Ground-state bootstrap of two planar rotors with antiferromagnetic coupling

The angles φⱼ have period 2π, and nⱼ = −i ∂/∂φⱼ has no cut-off. H = 2n₁² + n₂² + V, with
  V = cos(φ₁ − φ₂) − 4 cos 3φ₁ + cos 3φ₂.
Bound the ground energy E₀ on both sides.

Bounds are rounded outwards (lower ones down, upper ones up). Gaps and growth factors come from the printed numbers.

The ground state is invariant under (φ₁, φ₂) → (−φ₁, −φ₂). For an angle θ, write i[H, θ] = 2κm with [θ, m] = i, and V′ = i[m, V]. The stationarity of m sin tθ is the recursion 2κt⟨m cos tθ m⟩ = ⟨V′ sin tθ⟩ − ½κt³⟨cos tθ⟩. For instance, at t = 1:
  θ = 3φ₁: κ = 18, m = (1/3)n₁, V′ = (−sin(φ₁ − φ₂) + 12 sin 3φ₁)/3
    ⟨m cos θ m⟩ = (12 − 54⟨cos 3φ₁⟩ − ⟨cos(2φ₁ + φ₂)⟩ + ⟨cos(4φ₁ − φ₂)⟩ − 12⟨cos 6φ₁⟩)/216
  θ = φ₁ − φ₂: κ = 3, m = (2n₁ − n₂)/3, V′ = −sin(φ₁ − φ₂) + 8 sin 3φ₁ + sin 3φ₂
    ⟨m cos θ m⟩ = (−1 − 3⟨cos(φ₁ − φ₂)⟩ + 8⟨cos(2φ₁ + φ₂)⟩ − ⟨cos(φ₁ + 2φ₂)⟩ + ⟨cos(2φ₁ − 2φ₂)⟩ − 8⟨cos(4φ₁ − φ₂)⟩ + ⟨cos(φ₁ − 4φ₂)⟩)/12
  θ = 3φ₂: κ = 9, m = (1/3)n₂, V′ = (sin(φ₁ − φ₂) − 3 sin 3φ₂)/3
    ⟨m cos θ m⟩ = (−3 − ⟨cos(φ₁ + 2φ₂)⟩ − 27⟨cos 3φ₂⟩ + ⟨cos(φ₁ − 4φ₂)⟩ + 3⟨cos 6φ₂⟩)/108

For a real periodic F, H is the local energy ε = (H exp F)/exp F plus a positive form in the operators ∂ⱼ − ∂ⱼF. Take
  F = −0.1 cos(φ₁ − φ₂) + 0.2 cos 3φ₁ − 0.12 cos 3φ₂
  ∂₁F = 0.1 sin(φ₁ − φ₂) − 0.6 sin 3φ₁
  ∂₂F = −0.1 sin(φ₁ − φ₂) + 0.36 sin 3φ₂
  ε = −0.4398 + 0.7 cos(φ₁ − φ₂) − 0.4 cos 3φ₁ + 0.12 cos(2φ₁ + φ₂) − 0.036 cos(φ₁ + 2φ₂) − 0.08 cos 3φ₂ + 0.015 cos(2φ₁ − 2φ₂) − 0.12 cos(4φ₁ − φ₂) + 0.036 cos(φ₁ − 4φ₂) + 0.36 cos 6φ₁ + 0.0648 cos 6φ₂
A sum of squares proves ε ≥ −1.59, so E₀ ≥ −1.59. With more harmonics,
  F = −0.25 cos(φ₁ − φ₂) + 0.21 cos 3φ₁ − 0.05 cos(2φ₁ + φ₂) − 0.1 cos 3φ₂ + 0.01 cos(4φ₁ − φ₂) − 0.01 cos 6φ₁
  ε = −0.55215 + 0.3256 cos(φ₁ − φ₂) − 0.0844 cos 3φ₁ − 0.1302 cos(2φ₁ + φ₂) − 0.1125 cos(φ₁ + 2φ₂) + 0.1 cos 3φ₂ + 0.08625 cos(2φ₁ − 2φ₂) + 0.003 cos(4φ₁ − φ₂) + 0.075 cos(φ₁ − 4φ₂) − 0.3306 cos 6φ₁ − 0.156 cos(5φ₁ + φ₂) + 0.01425 cos(4φ₁ + 2φ₂) + 0.015 cos(2φ₁ + 4φ₂) + 0.045 cos 6φ₂ − 0.0225 cos(5φ₁ − 2φ₂) + 0.0804 cos(7φ₁ − φ₂) − 0.003 cos(4φ₁ − 4φ₂) − 0.0756 cos 9φ₁ + 0.012 cos(8φ₁ + φ₂) + 0.00165 cos(8φ₁ − 2φ₂) − 0.0048 cos(10φ₁ − φ₂) + 0.0036 cos 12φ₁
Now ε ≥ −1.28, so E₀ ≥ −1.28.

At level L, an operator O combines products of up to L of V's exponentials, and of up to L − 1 with one nⱼ. Every state has ⟨O†O⟩ ≥ 0, and the ground state is stationary and has ⟨O†[H, O]⟩ ≥ 0 too. The least and greatest ⟨H⟩ that they allow bound E₀, by exactly checked semidefinite duals. The gap is from the lower bound to the best trial energy, relative to the energy gained from V, −E₀ ≈ 0.666.

L | operators | lower, from ⟨O†O⟩ alone | lower | upper | gap | seconds
1 | 9 | −1.452 | −0.873 | none | 0.31 | 0.05
2 | 39 | −0.684 | −0.66671 | 3.969 | 0.0012 | 0.4
3 | 105 | −0.66608 | −0.665922609 | 1.767 | 4.8×10⁻⁸ | 12

Trial states give E₀ ≤ −0.490 (a product state) and E₀ ≤ −0.665922577 (all |nⱼ| ≤ 15). With constraints left out at level 2:

restriction | lower | distance from the best trial energy grows by
no exponential multiplies an nⱼ | −0.686 | ×25
only multiples of one term's angle | −0.685 | ×24
no product of two exponentials | −0.700 | ×43
no new operator uses 3φ₁ | −0.739 | ×93
no new operator uses φ₁ − φ₂ | −0.700 | ×43

The constraints bound other means too. The last two columns are uncertified.

mean of | certified at level 2, with ⟨H⟩ ≤ the trial energy | an optimum of ⟨O†O⟩ ≥ 0 at level 1 | product state
cos(φ₁ − φ₂) | [−0.355, −0.328] | −0.63 | 0 within 10⁻⁴
cos 3φ₁ | [0.2175, 0.2242] | 0.37 | 0.21
cos 3φ₂ | [−0.1200, −0.1129] | −0.32 | −0.11
n₁² | [0.269, 0.287] | 0.36 | 0.21
n₁n₂ | [−0.0528, −0.0451] | −0.032 | 0 within 10⁻⁴
n₂² | [0.114, 0.129] | 0.26 | 0.055

Second-order perturbation theory gives −0.666667, which is provably too low.